Levels of a sum of two powers in two dimensions, bounded by its classical partition function

In the continuum in two dimensions, H = −∇² + V(r) (ħ = 1, mass ½), with V(r) = r² + 4r^(3/2). Bound the lowest level E for |m| = 0, 1, 2, 3, 7, 9 and 10, from integrals of the Boltzmann factor e^(−tV). Errors, in brackets, are relative to the kinetic energy.

Bounds are rounded outwards (lower ones down, upper ones up). Errors come from the printed numbers, unless stated otherwise.

Dividing out r^|m| makes each of these levels a ground state in D = 2 + 2|m| dimensions. There the classical partition function is Z = cJ/t^(D/2), with J = ∫r^(D−1) e^(−tV) dr and c = 2^(1−D)/Γ(D/2). Golden–Thompson gives e^(−tE) ≤ Z for every t (Symanzik's bound). One can instead bound the kinetic energy by the density's entropy (log-Sobolev), and then use Gibbs' variational principle. That raises the bound to E ≥ (D ln(e/2) − ln Z)/t, which is exact for an oscillator. For comparison, Hardy's inequality gives E ≥ min[V + 0.25(D − 2)²/r²]. From above, ψ = e^(−tV/2) has the energy ⟨V⟩ + 0.25t²⟨V′²⟩, where V′ = 6√r + 2r. Integrals are enclosed in interval arithmetic, and errors are measured from the middle of a validated node count's interval.

For m = 0, D = 2, c = 1/2 and 4.6803 < E < 4.6804, with a kinetic energy near 2.07.
- Symanzik, at t = 0.64: J ≈ 0.1313 and ln Z ≈ −2.277, so E ≥ 3.55 (55%).
- Log-Sobolev, at t = 0.48: J ≈ 0.18853, so tE is at least about 0.6137 + 1.6277, and E ≥ 4.669 (0.55%). Numerically, Gibbs' step causes 78% of the unrounded error.
- The trial state, at t = 0.48: ⟨V⟩ ≈ 2.6144 and ⟨V′²⟩ ≈ 36.6156, so E ≤ 4.724 (2.1%).

The log-Sobolev bound in the other sectors:
|m| | c | t | J | ln Z | lower
1 | 1/8 | 0.51 | 0.079456 | −3.2653 | 8.809 (0.30%)
2 | 1/64 | 0.53 | 0.070536 | −4.9059 | 12.730 (0.21%)
3 | 1/768 | 0.54 | 0.10166 | −6.4652 | 16.518 (0.16%)
7 | 1/165150720 | 0.575 | 5.08487 | −12.86902 | 30.9194 (0.071%)
9 | 1/190253629440 | 0.586 | 98.5775 | −16.03643 | 37.8387 (0.055%)
10 | 1/7610145177600 | 0.59 | 528.497 | −17.58651 | 41.2496 (0.050%)

The other two lower bounds, the trial state's upper bound, and the true level with its uncertified kinetic energy:
|m| | Hardy | Symanzik | trial state | E between | ⟨T⟩
1 | 4.86 (101%) | 6.70 (54%) | 8.863 (1.1%) | 8.8208 and 8.8209 | 3.93
2 | 8.99 (66%) | 9.68 (54%) | 12.782 (0.71%) | 12.7417 and 12.7418 | 5.69
3 | 12.91 (49%) | 12.55 (54%) | 16.567 (0.51%) | 16.5296 and 16.5297 | 7.39
7 | 27.5 (25%) | 23.4 (54%) | 30.963 (0.24%) | 30.92933 and 30.92934 | 13.9
9 | 34.5 (20%) | 28.7 (53%) | 37.880 (0.19%) | 37.84815 and 37.84816 | 17.1
10 | 37.9 (18%) | 31.2 (54%) | 41.289 (0.16%) | 41.25891 and 41.25892 | 18.6

Hardy beats Symanzik for |m| = 3, 7, 9 and 10, but never beats log-Sobolev here.